A one-dimensional cluster A₃BC with contact forces

The real line holds three bosons A of mass 9, one particle B of mass 1 and one particle C of mass 9. H = Σpᵢ²/2mᵢ + Σgᵢⱼδ(xᵢ − xⱼ) over ten pairs (ħ = 1), where g(AA) = −1, g(AB) = −2, g(AC) = −4 and g(BC) = −1. Is A₃BC stable, and where is the bottom E of its spectrum?

Decimal bounds, including those on the margin of stability, are rounded outwards (lower ones down, upper ones up). Percentages come from the printed bounds.

A pair of reduced mass μ has the cusp exp(−κ|x|), with κ = −μg: κ(AA) = 1 × 9/2 = 9/2, κ(AB) = 2 × 9/10 = 9/5, κ(AC) = 4 × 9/2 = 18 and κ(BC) = 1 × 9/10 = 9/10. So A₂ is bound at −½ × 9/2 × 1 = −9/4, AB is bound at −½ × 9/5 × 2 = −9/5, AC is bound at −½ × 18 × 4 = −36 and BC is bound at −½ × 9/10 × 1 = −9/20.

Hall–Post: the internal kinetic energy is the sum of the pairs' relative ones with weights (mᵢ + mⱼ)/37, and each weight divides that pair's energy. That gives E ≥ −3 × (9/4)/(18/37) − 3 × (9/5)/(10/37) − 3 × 36/(18/37) − (9/20)/(10/37) = −6438/25 = −257.5200.

Barta: E is at least the least Hψ/ψ of any positive ψ. The product ψ of the ten cusps cancels every δ, and decays in each gap at the rate a = Σκ of the pairs spanning it. With vᵢ = −∂ᵢ ln ψ/mᵢ, the ten orderings up to reflection have
ordering | a | v | Hψ/ψ = −Σ½mv² | probability
AAABC | 144/5, 243/5, 297/5, 549/10 | −16/5, −11/5, −6/5, 9/2, 61/10 | −25191/100 | 0.0155
AAACB | 144/5, 243/5, 297/5, 63/10 | −16/5, −11/5, −6/5, 59/10, 63/10 | −25083/100 | 0.1352
AABAC | 144/5, 243/5, 477/10, 549/10 | −16/5, −11/5, 9/10, −4/5, 61/10 | −23859/100 | 0.0193
AABCA | 144/5, 243/5, 477/10, 144/5 | −16/5, −11/5, 9/10, 21/10, 16/5 | −13419/100 | 0.0368
AACAB | 144/5, 243/5, 63/2, 63/10 | −16/5, −11/5, 19/10, 14/5, 63/10 | −13923/100 | 0.2549
AACBA | 144/5, 243/5, 63/2, 144/5 | −16/5, −11/5, 19/10, 27/10, 16/5 | −13383/100 | 0.0558
ABAAC | 144/5, 63/2, 477/10, 549/10 | −16/5, −27/10, −9/5, −4/5, 61/10 | −23463/100 | 0.0298
ABACA | 144/5, 63/2, 477/10, 144/5 | −16/5, −27/10, −9/5, 21/10, 16/5 | −13023/100 | 0.0568
ACAAB | 144/5, 477/10, 63/2, 63/10 | −16/5, −21/10, 9/5, 14/5, 63/10 | −13563/100 | 0.2597
BAAAC | 63/10, 63/2, 477/10, 549/10 | −63/10, −14/5, −9/5, −4/5, 61/10 | −24003/100 | 0.1362
The least value, in AAABC, proves E ≥ −25191/100 = −251.9100. The probabilities go as 1/Πa, and averaging with their unrounded values gives E ≤ −172.6243.

The v need not be a gradient. Squaring ∂ᵢ + mᵢvᵢ proves E ≥ −max Σ½mv² whenever the separation speeds of two neighbours, before and after their exchange, add up to at least −2g: 2 for AA, 4 for AB, 8 for AC and 2 for BC. The optimum rounds to this, with v reversed and negated in mirror images.
ordering | v | Σ½mv²
AAABC | −2.84, −1.84, −0.84, 3.86, 5.08 | 178.2842
AAACB | −2.84, −1.84, −0.84, 4.89, 5.67 | 178.3845
AABAC | −3.05, −2.05, 0.6, −0.1, 5.12 | 178.9623
AABCA | −3.48, −2.48, 0.3, 1.57, 4.35 | 178.4619
AACAB | −3.5, −2.5, 1.5, 3.77, 6.46 | 178.19885
AACBA | −3.58, −2.58, 1.92, 2.65, 3.96 | 178.29485
ABAAC | −3.29, −2.62, −1.27, −0.27, 5.13 | 178.1528
ABACA | −3.78, −3.05, −1.83, 1.67, 4.27 | 178.6172
ACAAB | −4.15, −1.86, 2.14, 3.14, 6.41 | 178.5899
BAAAC | −5.85, −2.52, −1.52, −0.52, 5.19 | 178.5141
In ACAAB, for instance, AC has 2.29 + 5.71 = 8 with CAAAB, CA has 4 + 4 = 8 with AACAB, AA has 2 × 1 = 2 and AB has 3.27 + 0.73 = 4 with ACABA. Hence E ≥ −178.9623.

For an upper bound, let the rate in a gap depend freely on the two groups that it separates: a = 31.8 for A–A₂BC, 6.2 for B–A₃C, 49.8 for C–A₃B, 50 for A₂–ABC, 34.5 for AB–A₂C, 49.2 for AC–A₂B and 54 for BC–A₃.
ordering | probability | v | Σ½mv² | contacts Σga
AAABC | 0.0193 | −53/15, −91/45, −4/9, 4.2, 83/15 | 222.1 | −31.8 − 50 − 108 − 49.8 = −239.6
AAACB | 0.1548 | −53/15, −91/45, −4/9, 239/45, 6.2 | 221.6 | −31.8 − 50 − 216 − 6.2 = −304
AABAC | 0.0212 | −53/15, −91/45, 0.8, −1/15, 83/15 | 212.7 | −31.8 − 100 − 98.4 − 199.2 = −429.4
AABCA | 0.0331 | −53/15, −91/45, 0.8, 29/15, 53/15 | 147.9 | −31.8 − 100 − 49.2 − 127.2 = −308.2
AACAB | 0.2423 | −53/15, −91/45, 31/18, 283/90, 6.2 | 151.6 | −31.8 − 200 − 138 − 12.4 = −382.2
AACBA | 0.0472 | −53/15, −91/45, 31/18, 2.7, 53/15 | 147.8 | −31.8 − 200 − 34.5 − 63.6 = −329.9
ABAAC | 0.0307 | −53/15, −2.7, −49/30, −1/15, 83/15 | 209.6 | −63.6 − 69 − 49.2 − 199.2 = −381
ABACA | 0.0480 | −53/15, −2.7, −49/30, 29/15, 53/15 | 144.8 | −63.6 − 69 − 196.8 − 127.2 = −456.6
ACAAB | 0.2462 | −53/15, −29/15, 49/30, 283/90, 6.2 | 148.7 | −127.2 − 196.8 − 34.5 − 12.4 = −370.9
BAAAC | 0.1572 | −6.2, −283/90, −49/30, −1/15, 83/15 | 213.5 | −12.4 − 34.5 − 49.2 − 199.2 = −295.3
The unrounded entries give E ≤ −175.2354, and sums of 3, 8 and 24 such functions, with identical particles told apart and then symmetrized, give −176.0438, −176.2345 and −176.3687 (2.8 s).

Against E ≤ −176.3687, relative gaps are 46% for Hall–Post, 43% for Barta and 1.2% for the unrounded v, whose bound is −178.4241 (20 ms). Uncertified, the optimum's multipliers (and the trial state) give probability 0.223 (0.238) to ACAAB, 0.223 (0.236) to AACAB and 0.182 (0.164) to AAACB, the trial state's three likeliest orderings, while ⟨δ⟩ is 15.19 (15.80) for AA, 5.15 (5.17) for AB, 22.93 (22.42) for AC and 5.16 (5.17) for BC.

The same bound on the fragments gives thresholds of at least −159.0001 for B + A₃C, at least −98.9473 for A + A₂BC, at least −90.3468 for AB + A₂C, at least −44.2037 for AC + A₂B, at least −42.2437 for A₂ + ABC, at least −21.3801 for C + A₃B and −189/20 for BC + A₃. So A₃BC is stable, by at least 17.3686, or about 9.8% of |E|.